Ground-state bootstrap of a Fermi–Pasta–Ulam–Tsingou chain with fixed ends

On the whole of ℝ³, with ħ = 1, H = ½(p_x² + p_y² + p_z²) + V and
  V = 0.1[x³ + (y − x)³ + (z − y)³ − z³] + 0.5[x⁴ + (y − x)⁴ + (z − y)⁴ + z⁴] − 0.5(x² + y² + z²).
Bound the ground energy E₀ on both sides.

Bounds, including derived ones, are rounded outwards (lower ones down, upper ones up). Widths, growth factors and percentages come from the printed numbers, and keep two significant digits.

Expanded, V = x⁴ − 2x³y + 3x²y² − 2xy³ + y⁴ − 2y³z + 3y²z² − 2yz³ + z⁴ + 0.3x²y − 0.3xy² + 0.3y²z − 0.3yz² − 0.5x² − 0.5y² − 0.5z². The ground state is invariant under (x, y, z) → (−z, −y, −x). The partial derivatives of V are
  V_x = 4x³ − 6x²y + 6xy² − 2y³ + 0.6xy − 0.3y² − x
  V_y = −2x³ + 6x²y − 6xy² + 4y³ − 6y²z + 6yz² − 2z³ + 0.3x² − 0.6xy + 0.6yz − 0.3z² − y
  V_z = −2y³ + 6y²z − 6yz² + 4z³ + 0.3y² − 0.6yz − z
Stationarity, ⟨[H, O]⟩ = 0, gives
  O = xp_x: ⟨p_x²⟩ = 4⟨x⁴⟩ − 6⟨x³y⟩ + 6⟨x²y²⟩ − 2⟨xy³⟩ + 0.6⟨x²y⟩ − 0.3⟨xy²⟩ − ⟨x²⟩
  O = yp_y: ⟨p_y²⟩ = −2⟨x³y⟩ + 6⟨x²y²⟩ − 6⟨xy³⟩ + 4⟨y⁴⟩ − 6⟨y³z⟩ + 6⟨y²z²⟩ − 2⟨yz³⟩ + 0.3⟨x²y⟩ − 0.6⟨xy²⟩ + 0.6⟨y²z⟩ − 0.3⟨yz²⟩ − ⟨y²⟩
  O = p_x: 4⟨x³⟩ − 6⟨x²y⟩ + 6⟨xy²⟩ − 2⟨y³⟩ + 0.6⟨xy⟩ − 0.3⟨y²⟩ − ⟨x⟩ = 0
  O = xp_y − yp_x: −2⟨x⁴⟩ + 2⟨x³y⟩ − 2⟨xy³⟩ − 6⟨xy²z⟩ + 6⟨xyz²⟩ − 2⟨xz³⟩ + 2⟨y⁴⟩ + 0.3⟨x³⟩ − 0.6⟨x²y⟩ − 0.6⟨xy²⟩ + 0.6⟨xyz⟩ − 0.3⟨xz²⟩ + 0.3⟨y³⟩ = 0
  O = yp_z − zp_y: 2⟨x³z⟩ − 6⟨x²yz⟩ + 6⟨xy²z⟩ − 2⟨y⁴⟩ + 2⟨y³z⟩ − 2⟨yz³⟩ + 2⟨z⁴⟩ − 0.3⟨x²z⟩ + 0.6⟨xyz⟩ + 0.3⟨y³⟩ − 0.6⟨y²z⟩ − 0.6⟨yz²⟩ + 0.3⟨z³⟩ = 0
So E₀ = ⟨ε⟩, with ε = 3x⁴ − 6x³y + 9x²y² − 6xy³ + 3y⁴ − 6y³z + 9y²z² − 6yz³ + 3z⁴ + 0.75x²y − 0.75xy² + 0.75y²z − 0.75yz² − x² − y² − z².

Every state has ⟨O†O⟩ ≥ 0, and the ground state also has ⟨O†[H, O]⟩ ≥ 0, as O cannot lower its energy. For O = ∂_x + W, with a polynomial W, these are ⟨P⟩ ≥ 0 and ⟨N⟩ ≥ 0, where
  P = xV_x + W² − W_x, N = ½V_xx − 2WV_x + 0.5|∇W|², and likewise in the other variables.

From below:
  O = ∂_x + 1.4x − 0.7y − 0.2z + 0.2xy − 0.2y² + 0.1yz: P₁ = 4x⁴ − 6x³y + 6.04x²y² − 2.08xy³ + 0.04xy²z + 0.04y⁴ − 0.04y³z + 0.01y²z² + 1.16x²y − 1.14xy² + 0.2xyz + 0.28y³ − 0.06y²z − 0.04yz² + 0.96x² − 1.96xy − 0.56xz + 0.49y² + 0.28yz + 0.04z² − 0.2y − 1.4
  O = ∂_y − 0.7x + y − 0.7z: P₂ = −2x³y + 6x²y² − 6xy³ + 4y⁴ − 6y³z + 6y²z² − 2yz³ + 0.3x²y − 0.6xy² + 0.6y²z − 0.3yz² + 0.49x² − 1.4xy + 0.98xz − 1.4yz + 0.49z² − 1
  O = ∂_z − 0.2x − 0.7y + 1.4z − 0.1xy + 0.2y² − 0.2yz: P₃ = 0.01x²y² − 0.04xy³ + 0.04xy²z + 0.04y⁴ − 2.08y³z + 6.04y²z² − 6yz³ + 4z⁴ + 0.04x²y + 0.06xy² − 0.2xyz − 0.28y³ + 1.14y²z − 1.16yz² + 0.04x² + 0.28xy − 0.56xz + 0.49y² − 1.96yz + 0.96z² + 0.2y − 1.4
  ε − 0.5P₁ − 0.5P₂ − 0.5P₃ = x⁴ − 2x³y + 2.975x²y² − 1.94xy³ − 0.04xy²z + 0.96y⁴ − 1.94y³z + 2.975y²z² − 2yz³ + z⁴ + 0.09xy² − 0.09y²z − 1.745x² + 1.54xy + 0.07xz − 1.49y² + 1.54yz − 1.745z² + 1.9
This equals 0.3 + vᵀGv, where the positive pivots of G's Gaussian elimination show that it is a sum of squares:
  v = (z², yz, y², xz, xy, x², y, 1), G = [1, −1, 0.45, 0, 0.07, −0.02, 0, −0.8725; −1, 2.075, −0.97, −0.07, −0.07, 0.07, −0.045, 0.77; 0.45, −0.97, 0.96, 0.05, −0.97, 0.45, 0, −0.76; 0, −0.07, 0.05, 0.04, −0.07, 0, 0, 0.035; 0.07, −0.07, −0.97, −0.07, 2.075, −1, 0.045, 0.77; −0.02, 0.07, 0.45, 0, −1, 1, 0, −0.8725; 0, −0.045, 0, 0, 0.045, 0, 0.03, 0; −0.8725, 0.77, −0.76, 0.035, 0.77, −0.8725, 0, 1.6], pivots ≈ 1.0, 1.1, 0.51, 0.035, 0.046, 0.47, 0.026, 0.016
Hence E₀ ≥ 0.3.

From above:
  O = ∂_x + 3.14x − 0.24y − 0.352z: N₄ = −25.12x⁴ + 39.6x³y + 2.816x³z − 40.56x²y² − 4.224x²yz + 15.44xy³ + 4.224xy²z − 0.96y⁴ − 1.408y³z − 3.768x²y + 2.172xy² + 0.4224xyz − 0.144y³ − 0.2112y²z + 12.28x² − 6.48xy − 0.704xz + 3y² + 0.3y + 4.520552
  O = ∂_y − 0.24x + 3.13y − 0.24z: N₅ = −0.96x⁴ + 15.4x³y − 0.96x³z − 40.44x²y² + 2.88x²yz + 39.48xy³ − 5.76xy²z + 2.88xyz² − 0.96xz³ − 25.04y⁴ + 39.48y³z − 40.44y²z² + 15.4yz³ − 0.96z⁴ + 0.144x³ − 2.166x²y + 0.144x²z + 3.756xy² − 0.144xz² − 3.756y²z + 2.166yz² − 0.144z³ + 3x² − 6.48xy + 12.26y² − 6.48yz + 3z² − 0.3x + 0.3z + 4.45605
  O = ∂_z − 0.352x − 0.24y + 3.14z: N₆ = −1.408xy³ + 4.224xy²z − 4.224xyz² + 2.816xz³ − 0.96y⁴ + 15.44y³z − 40.56y²z² + 39.6yz³ − 25.12z⁴ + 0.2112xy² − 0.4224xyz + 0.144y³ − 2.172y²z + 3.768yz² − 0.704xz + 3y² − 6.48yz + 12.28z² − 0.3y + 4.520552
  −ε − 0.16N₄ − 0.15N₅ − 0.16N₆ = 1.1632x⁴ − 2.646x³y − 0.30656x³z + 3.5556x²y² + 0.24384x²yz − 2.16712xy³ − 0.48768xy²z + 0.24384xyz² − 0.30656xz³ + 1.0632y⁴ − 2.16712y³z + 3.5556y²z² − 2.646yz³ + 1.1632z⁴ − 0.0216x³ + 0.17778x²y − 0.0216x²z − 0.194712xy² + 0.0216xz² + 0.194712y²z − 0.17778yz² + 0.0216z³ − 1.4148x² + 2.0088xy + 0.22528xz − 1.799y² + 2.0088yz − 1.4148z² + 0.045x − 0.045z − 2.11498414
This is −3.2 plus a sum of squares, whose exact Gram matrix has size 9.
Hence E₀ ≤ 3.2.

Give weight 1 to x, y and z and weight 2 to each momentum. Both conditions, for all O up to a total weight, and stationarity, for products of two such O, form a semidefinite program in the moments. Its least and greatest ⟨H⟩ bound E₀, and its duals are checked exactly. The width between the bounds is relative to the zero-point energy, E₀ − min V ≈ 2.82.

constraints | free moments | lower | upper | width | seconds
⟨V⟩ with position moments only | 18 | −1.2201 | none | — | 0.02
weight 2, without ⟨O†[H, O]⟩ ≥ 0 | 16 | 0.50 | none | — | 0.03
weight 2 (13 operators) | 24 | 0.50 | 2.66 | 0.77 | 0.07
weight 3 (32 operators) | 68 | 1.589 | 1.77 | 0.064 | 0.4
weight 4 (71 operators) | 135 | 1.60438 | 1.6110 | 0.0023 | 4
weight 5 (140 operators) | 274 | 1.6046218 | 1.604668 | 1.6×10⁻⁵ | 57

Trial states give E₀ ≤ 2.03 (Hartree product) and E₀ ≤ 1.6046245 (24 oscillator states a variable). The bootstrap's upper bound passes the first at weight 3.

With constraints left out at weight 3, each bound's distance from the opposite end of the best interval, [1.6046218, 1.6046245], grows by the factor in brackets:

restriction | lower | upper
momenta appear in no product | 1.576 (×1.8) | 2.50 (×5.4)
no O above weight 2 mixes variables | 1.22 (×25) | 2.18 (×3.5)
no O above weight 2 mixes three variables | 1.588 (×1.1) | 1.77 (×1.0)
⟨O†O⟩ only without momenta | −0.34 (×120) | 2.52 (×5.5)
no O of weight 3 acts on y | 1.22 (×25) | 2.22 (×3.7)

The same constraints bound other means. The further columns are uncertified.

mean of | certified at weight 3 | a loose optimum at weight 2, without ⟨O†[H, O]⟩ ≥ 0 | Hartree product state
x | [−0.029, 0.035] | −0.0057 | −0.089
x² | [0.38, 0.53] | 0.90 | 0.28
y² | [0.47, 0.81] | 1.74 | 0.25
xy | [0.21, 0.44] | 0.95 | 0.012
xz | [0.10, 0.28] | 0.57 | 0.012
x⁴ | [0.43, 0.64] | 0.81 | 0.22
p_x² | [0.87, 1.02] | 0.67 | 0.92

O = 0.88x + y + 0.88z − 0.02x² + 0.02z² − 0.1x³ − 0.1z³ has zero mean, ⟨O[H, O]⟩ ≤ 1.1119 and ⟨O²⟩ ≥ 1.7328, so E₁ − E₀ ≤ 0.642 (diagonalization gives 0.491). A Gaussian with variances 0.26, 0.23 and 0.27, centred at (0.1, 0.1, 0.06), gives E₀ ≤ 2.052, above the best upper bound by 16% of the zero-point energy. The harmonic approximation min V + ½Σω, with min V ≈ −1.220 and ω ≈ 1.41, 2.77, 3.51, gives 2.625, which is provably too high.